Temple's bound by hand for the lowest Pᵉ level of charges −2, −1, +8 with masses 4, 1, ∞

Particles 1, 2 and 3 have charges −2, −1, +8 and masses 4, 1, ∞, and move in continuous space. With ħ = 1,
H = p₁²/8 + p₂²/2 − 16/r₁ − 8/r₂ + 2/r₁₂,
where r₁ and r₂ are measured from particle 3.
The Pᵉ sector has L = 1 and even parity. It has no s orbitals, so its continuum starts at E∞ = −128, the 2p energy of the pair (1, 3). Enclose its lowest level E₁ with a single exponential, relative to the binding energy B = E∞ − E₁.

Bounds are rounded outwards (lower ones down, upper ones up). Gaps and the final percentages come from the printed numbers.

The next level. Removing the positive term 2/r₁₂ lowers the first levels to −136 (2p2p), −131.5555… (2p3p) and −130 (2p4p). On 2p2p and 2p3p, r₁₂ has the matrix D ≈ [0.6308, −0.2198; −0.2198, 1.565], and by Cauchy–Schwarz 1/r₁₂ is at least the operator that is D⁻¹ on them and 0 elsewhere (Bazley's projection). Adding 2D⁻¹ to their energies gives [−132.6663, 0.4682; 0.4682, −130.2118], with eigenvalues −132.753 and −130.126. 2p4p and the higher states stay put, so, rounding down, E₂ ≥ −130.13. With no level in between, (H − E₁)(H + 130.13) ≥ 0, which is Temple's E₁ ≥ ⟨H⟩ − σ²/(−130.13 − ⟨H⟩) for a state with ⟨H⟩ < −130.13 and variance σ².

An uncorrelated function. Take φ = A exp(−32r₁ − 3r₂), with wⱼ = xⱼ + iyⱼ, A = w₁z₂ − z₁w₂ and θᵢ the angle at particle i:
Hφ/φ = −132.5 − 2/r₂ + 2/r₁₂.
Here ⟨1/r₂⟩ = 1.5 and ⟨1/r₁₂⟩ ≈ 1.487326, so ⟨H⟩ ≈ −132.500000 − 3.000000 + 2.974652 = −132.525348, which rounds up to −132.52534. Also ⟨1/r₁₂²⟩ ≈ 2.928705, ⟨1/r₂²⟩ = 3 and ⟨1/(r₂r₁₂)⟩ ≈ 2.938951. The covariances of 1/r₂ and 1/r₁₂ are
[0.75000, 0.70796; 0.70796, 0.71657].
Weighted by the coefficients in Hφ/φ, the diagonal gives 3.0000 + 2.8663 and the cross terms −5.6637, so σ² ≈ 0.2026. Subtracting 0.2026/2.39534 gives −132.6100 ≤ E₁ ≤ −132.52534.

A correlated function. Take φ = A exp(−32r₁ − 3r₂ + 0.05r₁₂):
Hφ/φ ≈ −132.501563 − 2/r₂ + 1.875/r₁₂ + 0.4 cos θ₁ + 0.15 cos θ₂.
Here ⟨1/r₂⟩ ≈ 1.475205, ⟨1/r₁₂⟩ ≈ 1.462730, ⟨cos θ₁⟩ ≈ 0.09298310 and ⟨cos θ₂⟩ ≈ 0.9918198, so ⟨H⟩ ≈ −132.501563 − 2.950410 + 2.742619 + 0.037193 + 0.148773 = −132.523388, which rounds up to −132.52338. The covariances of 1/r₂, 1/r₁₂, cos θ₁ and cos θ₂ are
[0.7258, 0.6857, 0.04285, −0.01033; 0.6857, 0.6933, −9.323e-4, −0.009945; 0.04285, −9.323e-4, 0.1987, −6.215e-4; −0.01033, −0.009945, −6.215e-4, 3.929e-4].
Weighted by the coefficients in Hφ/φ, the diagonal gives 2.9032 + 2.4374 + 0.0318 + 0.000009 and the cross terms −5.2122, so σ² ≈ 0.1602. Subtracting 0.1602/2.39338 gives −132.5904 ≤ E₁ ≤ −132.52338.

For scale, a separate calculation with 111 Hylleraas terms gives −132.5269941 ≤ E₁ ≤ −132.5269898, whose upper end gives B ≈ 4.53. These are several choices of exp(−αr₁ − βr₂ + γr₁₂), some tuned on a coarse grid:
choice | α, β, γ | E₁ ≤ | σ² | E₁ ≥ | gap/B
hydrogenic | 32, 4, 0 | −132.0585 | 4.94 | −134.63 | 0.57
tuned for ⟨H⟩ at γ = 0 | 32, 3, 0 | −132.52534 | 0.2026 | −132.6100 | 0.019
tuned for Temple at γ = 0 | 32, 3, 0 | −132.52534 | 0.2026 | −132.6100 | 0.019
tuned for ⟨H⟩ | 32, 3, 0 | −132.52534 | 0.2026 | −132.6100 | 0.019
tuned for Temple | 32, 3, 0.05 | −132.52338 | 0.1602 | −132.5904 | 0.015
exact cusps | 32, 4, 0.8 | −132.4383 | 8.05 | −135.93 | 0.77

One more term, ψ = (1 + t f) A exp(−32r₁ − 3r₂ + 0.05r₁₂), with t chosen for the lower bound:
f | t | E₁ ≤ | σ² | E₁ ≥ | gap/B
r₂ | −0.074 | −132.52614 | 0.1444 | −132.5865 | 0.013
The table leaves out f = r₁₂, r₁₂², r₁r₂ cos θ₃, (r₁ − r₂)², r₁r₂, r₁, r₂² and (r₁₂ − r₂), each of which removes under 3% of the lower bound's error. For f = r₂, in Lehmann's form, E₁ ≥ −130.13 + ‖(H + 130.13)ψ‖²/⟨ψ|H + 130.13|ψ⟩ ≈ −130.13 − (5.8885 + 10.034t + 5.4050t²)/(2.3934 + 3.9821t + 1.5033t²), which at t = −0.074 is at least −132.5865.

Measured from −132.5269898, that function's upper bound is 0.019% of B higher and its lower bound 1.3% lower, against 77% without repulsion. Bazley's small matrix itself gives E₁ ≥ −132.76, which is 5.1% lower.